Bazley against Temple for masses 1, 1 and ∞ and charges −2, −1 and 20

In the 3D continuum (ħ = 1), three particles with masses 1, 1 and ∞ and charges −2, −1 and 20 have
H = p₁²/2 + p₂²/2 + 2/r₁₂ − 40/r₁₃ − 20/r₂₃.
E is the bottom of the spectrum, with particle 3 fixed, with no exchange symmetry imposed.

Final and intermediate bounds are rounded outwards (lower ones down, upper ones up). Gaps come from the printed bounds.

1. Bazley's projection. Without 2/r₁₂ the ground state is exp(−40r₁₃ − 20r₂₃), at −800 − 200 = −1000, and the next level is 150 higher. That alone gives E ≥ −1000. The bare ground state has ⟨r₁₂⟩ = 3/80 + 3/40 − (3·40² + 7·40·20 + 3·20²)/(2·60³) = 37/432, so by Cauchy–Schwarz 2/r₁₂ is at least 2/(37/432) times its projector. That lifts this one state and leaves the next level where it is.
E ≥ −1000 + min(2/(37/432), 150) = −36136/37 ≥ −976.65. It also shows that H's second level is at least −850.

2. Unscreened exponents. For ψ = exp(−40r₁₃ − 20r₂₃),
Hψ/ψ = −1000 + 2/r₁₂.
1/r₁₃ has mean and standard deviation 40, and 1/r₂₃ has 20, independently. Particle 2's cloud has the potential 1/r − (20 + 1/r)e^(−40r), and ⟨1/r₁₂²⟩ = ∫k dk/((1 + k²/6400)(1 + k²/1600))².
⟨1/r₁₂⟩ = 40·20·(40² + 3·40·20 + 20²)/60³ ≈ 16.2963
⟨1/r₁₂²⟩ = 2·800²·2000/1200² − 8·800⁴·ln(40/20)/1200³ ≈ 463.365, so Var(1/r₁₂) ≈ 197.80
⟨1/(r₁₂r₁₃)⟩ = 40²·20·80/60² ≈ 711.111, so their covariance is about 59.259
⟨1/(r₁₂r₂₃)⟩ = 20²·40·100/60² ≈ 444.444, so their covariance is about 118.52
H's mean is −1000 + 2·16.2963, between −967.41 and −967.40, so E ≤ −967.40. Its variance, about 4·197.80, is at most 791.2.
Temple's inequality, mean − variance/(second level − mean), gives E ≥ −967.41 − 791.2/(967.40 − 850) ≥ −974.15.

3. Screened exponents. For ψ = exp(−40r₁₃ − 19r₂₃),
Hψ/ψ = −980.5 − 1/r₂₃ + 2/r₁₂.
1/r₁₃ has mean and standard deviation 40, and 1/r₂₃ has 19, independently.
⟨1/r₁₂⟩ = 40·19·(40² + 3·40·19 + 19²)/59³ ≈ 15.69372
⟨1/r₁₂²⟩ = 2·760²·1961/1239² − 8·760⁴·ln(40/19)/1239³ ≈ 431.0549, so Var(1/r₁₂) ≈ 184.76
⟨1/(r₁₂r₁₃)⟩ = 40²·19·78/59² ≈ 681.1836, so their covariance is about 53.435
⟨1/(r₁₂r₂₃)⟩ = 19²·40·99/59² ≈ 410.6751, so their covariance is about 112.49
H's mean is −980.5 − 19 + 2·15.69372, between −968.12 and −968.11, so E ≤ −968.11. Its variance, about (19)² + 4·184.76 − 4·112.49, is at most 650.1.
Temple's inequality gives E ≥ −968.12 − 650.1/(968.11 − 850) ≥ −973.63.

4. Retuned exponents, aimed at Temple's bound. For ψ = exp(−39.9r₁₃ − 19.4r₂₃),
Hψ/ψ = −984.185 − 0.1/r₁₃ − 0.6/r₂₃ + 2/r₁₂.
1/r₁₃ has mean and standard deviation 39.9, and 1/r₂₃ has 19.4, independently.
⟨1/r₁₂⟩ = 39.9·19.4·(39.9² + 3·39.9·19.4 + 19.4²)/59.3³ ≈ 15.926616
⟨1/r₁₂²⟩ = 2·774.06²·1968.37/1215.65² − 8·774.06⁴·ln(39.9/19.4)/1215.65³ ≈ 443.31549, so Var(1/r₁₂) ≈ 189.66
⟨1/(r₁₂r₁₃)⟩ = 39.9²·19.4·78.7/59.3² ≈ 691.21454, so their covariance is about 55.743
⟨1/(r₁₂r₂₃)⟩ = 19.4²·39.9·99.2/59.3² ≈ 423.62213, so their covariance is about 114.65
H's mean is −984.185 − 0.1·39.9 − 0.6·19.4 + 2·15.926616, between −967.97 and −967.96, so E ≤ −967.96. Its variance, about (0.1·39.9)² + (0.6·19.4)² + 4·189.66 − 0.4·55.743 − 2.4·114.65, is at most 612.6.
Temple's inequality gives E ≥ −967.97 − 612.6/(967.96 − 850) ≥ −973.17.

Result: −973.17 ≤ E ≤ −968.11. Relative to the trial state's total binding, 968.11, the gaps are 3.3% (no repulsion), 0.88% (Bazley), 0.62% (Temple, unscreened exponents), 0.57% (Temple, screened exponents) and 0.52% (Temple, retuned exponents). A large basis gives −968.32 (uncertified), 4.85 above the lower bound and 0.21 below the upper. By Eckart's inequality, the ground state's weight in exp(−40r₁₃ − 19r₂₃) is at least (968.11 − 850)/(973.17 − 850) ≥ 0.958.

Second case. Three particles with masses 1, 1 and ∞ and charges −3/4, −1 and 20 have
H = p₁²/2 + p₂²/2 + 3/(4r₁₂) − 15/r₁₃ − 20/r₂₃.

1. Bazley's projection. Without 3/(4r₁₂) the ground state is exp(−15r₁₃ − 20r₂₃), at −225/2 − 200 = −625/2, and the next level is 675/8 higher. That alone gives E ≥ −312.5. The bare ground state has ⟨r₁₂⟩ = 3/30 + 3/40 − (3·15² + 7·15·20 + 3·20²)/(2·35³) ≤ 0.1287, so by Cauchy–Schwarz 3/(4r₁₂) is at least (3/4)/0.1287 times its projector.
E ≥ −625/2 + min((3/4)/0.1287, 675/8) ≥ −306.673. It also shows that H's second level is at least −228.125.

2. Unscreened exponents. For ψ = exp(−15r₁₃ − 20r₂₃),
Hψ/ψ = −312.5 + 3/(4r₁₂).
1/r₁₃ has mean and standard deviation 15, and 1/r₂₃ has 20, independently. Particle 2's cloud has the potential 1/r − (20 + 1/r)e^(−40r), and ⟨1/r₁₂²⟩ = ∫k dk/((1 + k²/900)(1 + k²/1600))².
⟨1/r₁₂⟩ = 15·20·(15² + 3·15·20 + 20²)/35³ ≈ 10.67055
⟨1/r₁₂²⟩ = 2·300²·625/175² − 8·300⁴·ln(20/15)/175³ ≈ 195.1164, so Var(1/r₁₂) ≈ 81.256
⟨1/(r₁₂r₁₃)⟩ = 15²·20·55/35² ≈ 202.0408, so their covariance is about 41.983
⟨1/(r₁₂r₂₃)⟩ = 20²·15·50/35² ≈ 244.8980, so their covariance is about 31.487
H's mean is −312.5 + (3/4)·10.67055, between −304.498 and −304.497, so E ≤ −304.497. Its variance, about (9/16)·81.256, is at most 45.71.
Temple's inequality, mean − variance/(second level − mean), gives E ≥ −304.498 − 45.71/(304.497 − 228.125) ≥ −305.097.

3. Screened exponents. For ψ = exp(−14.7r₁₃ − 20r₂₃),
Hψ/ψ = −308.045 − 0.3/r₁₃ + 3/(4r₁₂).
1/r₁₃ has mean and standard deviation 14.7, and 1/r₂₃ has 20, independently.
⟨1/r₁₂⟩ = 14.7·20·(14.7² + 3·14.7·20 + 20²)/34.7³ ≈ 10.54136
⟨1/r₁₂²⟩ = 2·294²·616.09/183.91² − 8·294⁴·ln(20/14.7)/183.91³ ≈ 190.5314, so Var(1/r₁₂) ≈ 79.411
⟨1/(r₁₂r₁₃)⟩ = 14.7²·20·54.7/34.7² ≈ 196.3329, so their covariance is about 41.375
⟨1/(r₁₂r₂₃)⟩ = 20²·14.7·49.4/34.7² ≈ 241.2378, so their covariance is about 30.411
H's mean is −308.045 − 0.3·14.7 + (3/4)·10.54136, between −304.549 and −304.548, so E ≤ −304.548. Its variance, about (0.3·14.7)² + (9/16)·79.411 − 0.45·41.375, is at most 45.50.
Temple's inequality gives E ≥ −304.549 − 45.50/(304.548 − 228.125) ≥ −305.145.

4. Retuned exponents, aimed at Temple's bound. For ψ = exp(−14.9r₁₃ − 20r₂₃),
Hψ/ψ = −311.005 − 0.1/r₁₃ + 3/(4r₁₂).
1/r₁₃ has mean and standard deviation 14.9, and 1/r₂₃ has 20, independently.
⟨1/r₁₂⟩ = 14.9·20·(14.9² + 3·14.9·20 + 20²)/34.9³ ≈ 10.62777
⟨1/r₁₂²⟩ = 2·298²·622.01/177.99² − 8·298⁴·ln(20/14.9)/177.99³ ≈ 193.5913, so Var(1/r₁₂) ≈ 80.642
⟨1/(r₁₂r₁₃)⟩ = 14.9²·20·54.9/34.9² ≈ 200.1355, so their covariance is about 41.782
⟨1/(r₁₂r₂₃)⟩ = 20²·14.9·49.8/34.9² ≈ 243.6827, so their covariance is about 31.127
H's mean is −311.005 − 0.1·14.9 + (3/4)·10.62777, between −304.525 and −304.524, so E ≤ −304.524. Its variance, about (0.1·14.9)² + (9/16)·80.642 − 0.15·41.782, is at most 41.32.
Temple's inequality gives E ≥ −304.525 − 41.32/(304.524 − 228.125) ≥ −305.066.

Result: −305.066 ≤ E ≤ −304.548. Relative to the trial state's total binding, 304.548, the gaps are 2.6% (no repulsion), 0.70% (Bazley), 0.18% (Temple, unscreened exponents), 0.20% (Temple, screened exponents) and 0.17% (Temple, retuned exponents). A large basis gives −304.593 (uncertified). By Eckart's inequality, the ground state's weight in exp(−14.7r₁₃ − 20r₂₃) is at least (304.548 − 228.125)/(305.066 − 228.125) ≥ 0.9932.

Third case. Three particles with masses 1, 1 and ∞ and charges −3/2, −1 and 20 have
H = p₁²/2 + p₂²/2 + 3/(2r₁₂) − 30/r₁₃ − 20/r₂₃.

1. Bazley's projection. Without 3/(2r₁₂) the ground state is exp(−30r₁₃ − 20r₂₃), at −450 − 200 = −650, and the next level is 150 higher. That alone gives E ≥ −650. The bare ground state has ⟨r₁₂⟩ = 3/60 + 3/40 − (3·30² + 7·30·20 + 3·20²)/(2·50³) = 0.0926, so by Cauchy–Schwarz 3/(2r₁₂) is at least (3/2)/0.0926 times its projector.
E ≥ −650 + min((3/2)/0.0926, 150) ≥ −633.81. It also shows that H's second level is at least −500.

2. Unscreened exponents. For ψ = exp(−30r₁₃ − 20r₂₃),
Hψ/ψ = −650 + 3/(2r₁₂).
1/r₁₃ has mean and standard deviation 30, and 1/r₂₃ has 20, independently. Particle 2's cloud has the potential 1/r − (20 + 1/r)e^(−40r), and ⟨1/r₁₂²⟩ = ∫k dk/((1 + k²/3600)(1 + k²/1600))².
⟨1/r₁₂⟩ = 30·20·(30² + 3·30·20 + 20²)/50³ = 14.88
⟨1/r₁₂²⟩ = 2·600²·1300/500² − 8·600⁴·ln(30/20)/500³ ≈ 380.910, so Var(1/r₁₂) ≈ 159.50
⟨1/(r₁₂r₁₃)⟩ = 30²·20·70/50² = 504, so their covariance is about 57.6
⟨1/(r₁₂r₂₃)⟩ = 20²·30·80/50² = 384, so their covariance is about 86.4
H's mean is −650 + (3/2)·14.88, or −627.68, so E ≤ −627.68. Its variance, about (9/4)·159.50, is at most 358.9.
Temple's inequality, mean − variance/(second level − mean), gives E ≥ −627.68 − 358.9/(627.68 − 500) ≥ −630.50.

3. Screened exponents. For ψ = exp(−29.7r₁₃ − 19r₂₃),
Hψ/ψ = −621.545 − 0.3/r₁₃ − 1/r₂₃ + 3/(2r₁₂).
1/r₁₃ has mean and standard deviation 29.7, and 1/r₂₃ has 19, independently.
⟨1/r₁₂⟩ = 29.7·19·(29.7² + 3·29.7·19 + 19²)/48.7³ ≈ 14.344246
⟨1/r₁₂²⟩ = 2·564.3²·1243.09/521.09² − 8·564.3⁴·ln(29.7/19)/521.09³ ≈ 354.55847, so Var(1/r₁₂) ≈ 148.80
⟨1/(r₁₂r₁₃)⟩ = 29.7²·19·67.7/48.7² ≈ 478.40669, so their covariance is about 52.383
⟨1/(r₁₂r₂₃)⟩ = 19²·29.7·78.4/48.7² ≈ 354.42291, so their covariance is about 81.882
H's mean is −621.545 − 0.3·29.7 − 19 + (3/2)·14.344246, between −627.94 and −627.93, so E ≤ −627.93. Its variance, about (0.3·29.7)² + (19)² + (9/4)·148.80 − 0.9·52.383 − 3·81.882, is at most 482.4.
Temple's inequality gives E ≥ −627.94 − 482.4/(627.93 − 500) ≥ −631.72.

4. Retuned exponents, aimed at Temple's bound. For ψ = exp(−29.9r₁₃ − 19.7r₂₃),
Hψ/ψ = −641.05 − 0.1/r₁₃ − 0.3/r₂₃ + 3/(2r₁₂).
1/r₁₃ has mean and standard deviation 29.9, and 1/r₂₃ has 19.7, independently.
⟨1/r₁₂⟩ = 29.9·19.7·(29.9² + 3·29.9·19.7 + 19.7²)/49.6³ ≈ 14.71895
⟨1/r₁₂²⟩ = 2·589.03²·1282.1/505.92² − 8·589.03⁴·ln(29.9/19.7)/505.92³ ≈ 372.8796, so Var(1/r₁₂) ≈ 156.23
⟨1/(r₁₂r₁₃)⟩ = 29.9²·19.7·69.3/49.6² ≈ 496.1106, so their covariance is about 56.014
⟨1/(r₁₂r₂₃)⟩ = 19.7²·29.9·79.5/49.6² ≈ 374.9794, so their covariance is about 85.016
H's mean is −641.05 − 0.1·29.9 − 0.3·19.7 + (3/2)·14.71895, between −627.88 and −627.87, so E ≤ −627.87. Its variance, about (0.1·29.9)² + (0.3·19.7)² + (9/4)·156.23 − 0.3·56.014 − 0.9·85.016, is at most 302.1.
Temple's inequality gives E ≥ −627.88 − 302.1/(627.87 − 500) ≥ −630.25.

Result: −630.25 ≤ E ≤ −627.93. Relative to the trial state's total binding, 627.93, the gaps are 3.5% (no repulsion), 0.94% (Bazley), 0.41% (Temple, unscreened exponents), 0.60% (Temple, screened exponents) and 0.37% (Temple, retuned exponents). A large basis gives −628.09 (uncertified). By Eckart's inequality, the ground state's weight in exp(−29.7r₁₃ − 19r₂₃) is at least (627.93 − 500)/(630.25 − 500) ≥ 0.982.